An electron in a layer with an electric field: Temple and Lehmann bounds

In effective atomic units, H = −½ d²/dz² + ½z acts in the 1D continuum region 0 < z < 3, with ψ = 0 on both walls. The electric force is 0.5, towards the left wall. Enclose E, the lowest level.

Bounds, including intermediate ones, are rounded outwards (lower ones down, upper ones up). Gaps and percentages come from the printed numbers.

If E < ρ ≤ E₂, the second level, then (H − E)(H − ρ) ≥ 0. That gives Temple's E ≥ ⟨H⟩ − variance/(ρ − ⟨H⟩) whenever ⟨H⟩ < ρ. Since ½z ≥ 0, and the second level without it is at least 2.193, E₂ ≥ 2.193. Rounding down, take ρ = 2.1.

Put z = 3x and write ψ = f(x). On 0 < x < 1,
  Hf = [−f″ + 27x f]/18.
The measure is dx, and f needs f(0) = 0 and f(1) = 0. The first three basis functions are
  f₁ = x − x²,  Hf₁ = 1/9 + (3/2)x² − (3/2)x³
  f₂ = x² − x³,  Hf₂ = −1/9 + (1/3)x + (3/2)x³ − (3/2)x⁴
  f₃ = x³ − x⁴,  Hf₃ = −(1/3)x + (2/3)x² + (3/2)x⁴ − (3/2)x⁵
i, j | ⟨fᵢ, fⱼ⟩ | ⟨fᵢ, Hfⱼ⟩ | ⟨Hfᵢ, Hfⱼ⟩
1, 1 | 1/30 | 47/1080 | 349/5670
1, 2 | 1/60 | 89/3780 | 3539/90720
2, 2 | 1/105 | 247/15120 | 1721/45360
1, 3 | 1/105 | 73/5040 | 263/9072
2, 3 | 1/168 | 29/2520 | 2911/90720
3, 3 | 1/252 | 1/112 | 65/2079

Alone, f₁ has ⟨H⟩ = 47/36 ≈ 1.3056 and variance 0.1421. Subtracting 0.1421/0.7944 ≈ 0.1789 gives E ≥ 1.126.
The 2×2 secular equation 1512ε² − 6636ε + 5965 = 0 has roots 1.2615 and 3.1275 (rounded up), so E ≤ 1.2615. Lehmann's vector, which maximizes the Temple bound, is near
  f = 2f₁ − f₂ = 2x − 3x² + x³,
  Hf = 1/3 − (1/3)x + 3x² − (9/2)x³ + (3/2)x⁴,
with ⟨H⟩ = 485/384 ≈ 1.263 and variance 0.08620. Subtracting 0.08620/0.837 ≈ 0.103 gives E ≥ 1.160.
The 3×3 secular equation 864ε³ − 9336ε² + 27616ε − 21683 = 0 has roots 1.2577, 3.0901 and 6.4579 (rounded up), so E ≤ 1.2577. Lehmann's vector is near
  f = 4f₁ + 2f₂ − 3f₃ = 4x − 2x² − 5x³ + 3x⁴,
  Hf = 2/9 + (5/3)x + 4x² − 3x³ − (15/2)x⁴ + (9/2)x⁵,
with ⟨H⟩ = 11083/8676 ≈ 1.2774 and variance 0.04350. Subtracting 0.04350/0.8226 ≈ 0.0529 gives E ≥ 1.2245.

More polynomials close the gap, which is given relative to Δ = E₂ − E ≈ 1.70:
functions | Ritz upper | Temple with Ritz's vector | Lehmann lower | gap/Δ | seconds
1 | 1.31 | 1.12 | 1.12 | 0.11 | 0.002
2 | 1.262 | 1.143 | 1.168 | 0.055 | 0.002
3 | 1.258 | 1.191 | 1.227 | 0.018 | 0.003
4 | 1.25455 | 1.25307 | 1.25381 | 4.4e-4 | 0.004
6 | 1.254507 | 1.254438 | 1.254476 | 1.8e-5 | 0.007
8 | 1.254505535 | 1.254505422 | 1.254505494 | 2.4e-8 | 0.01

The lower bound that each floor gives, with three functions (the last is min Hψ/ψ for a polynomial with one node):
floor | ρ | Lehmann
potential's minimum | 2.193 | 1.2322
local energy | 2.95 | 1.2538
At ρ = 2.1, raising the lower bound from 1.227 to 1.254505494 closes 89% of the 3-function gap.

The lowest level of H + gz is concave in g, with slope ⟨z⟩. Local-energy bounds put it above 1.267761 at g = 0.01, above 1.241216 at g = −0.01 and below 1.254506 at g = 0. The two chords give 1.3255 ≤ ⟨z⟩ ≤ 1.3290.